Two electrons on a ring with a lattice of six wells

Two electrons (ħ = m = 1) move in the continuum on a ring of circumference 12, with −6 ≤ x ≤ 6, in the potential v(x) = −2 cos(πx). They have the softened Coulomb repulsion w(r) = 1/√(r² + 0.25) along the chord r = (12/π)|sin(πΔx/12)|. E is the lowest singlet without flux. What does a flux Φ of half a quantum do?

Bounds, including those on w and one-electron levels, are rounded outwards (lower ones down, upper ones up). Gaps come from the printed numbers.

The lowest one-electron levels are:
Φ | orbital | free wavenumber | energy to first order in v | certified at least
0 | 1 | 0 | 0 + 0 | −0.380
0 | 2, 3 | ±(1/6)π | 0.137 + 0 ± 0 | −0.281, −0.281
½ | 1, 2 | ±(1/12)π | 0.034 + 0 ± 0 | −0.355, −0.355
Dropping w gives E ≥ −2 × 0.380 = −0.760, and w ≥ w(12/π) ≥ 0.259 raises that to −0.501.

A preliminary trial state gives E ≤ −0.4. Bazley's inequality w ≥ P[P(w + c)⁻¹P]⁻¹P − c holds for any projection P and shift c > 0. If P keeps the orbital products with energy under the cutoff −0.4 + c, all others stay at or above −0.4, and a finite matrix gives the bound. For the orbitals (1,1) alone, ⟨w⟩ ≈ 0.577 would become 1/1.352 − 0.3 ≈ 0.440 at c = 0.3. The cutoff −0.1 keeps 15 singlets and gives −0.404.

Rayleigh–Ritz gives upper bounds, and gaps are relative to w's effect, 0.357.
c | cutoff | states | lower | upper | gap | time
0.3 | −0.1 | 15 | −0.40335 | −0.40272 | 0.18% | 30 ms
3 | 2.6 | 37 | −0.40294 | −0.40278 | 0.045% | 30 ms
10 | 9.6 | 118 | −0.4028989 | −0.4028960 | 0.00081% | 40 ms
So −0.4028989 ≤ E ≤ −0.4028960.

The same method encloses the other states.
state | bound without w | main orbitals and weight | lower | upper | minus E
lowest triplet at Φ = 0 | −0.661 | degenerate | −0.3529860 | −0.3529841 | [0.0499100, 0.0499148]
lowest singlet at Φ = ½ | −0.710 | degenerate | −0.3548586 | −0.3548557 | [0.0480374, 0.0480432]
lowest triplet at Φ = ½ | −0.710 | degenerate | −0.4008114 | −0.4008095 | [0.0020846, 0.0020894]
The flux raises the ground state by between 0.0020846 and 0.0020894. The ground state is a singlet at Φ = 0 and a triplet at Φ = ½.

Other repulsions give:
w | ground state at Φ = 0 | at Φ = ½ | shift
0.1/√(r² + 0.25) | singlet [−0.70833, −0.70832] | triplet [−0.67681, −0.67680] | [0.03151, 0.03153]
0.25/√(r² + 0.25) | singlet [−0.64618, −0.64617] | triplet [−0.62920, −0.62919] | [0.01697, 0.01699]
0.5/√(r² + 0.25) | singlet [−0.55896, −0.55895] | triplet [−0.55157, −0.55156] | [0.00738, 0.00740]
1.5/√(r² + 0.25) | singlet [−0.25469, −0.25467] | triplet [−0.25392, −0.25391] | [0.00075, 0.00078]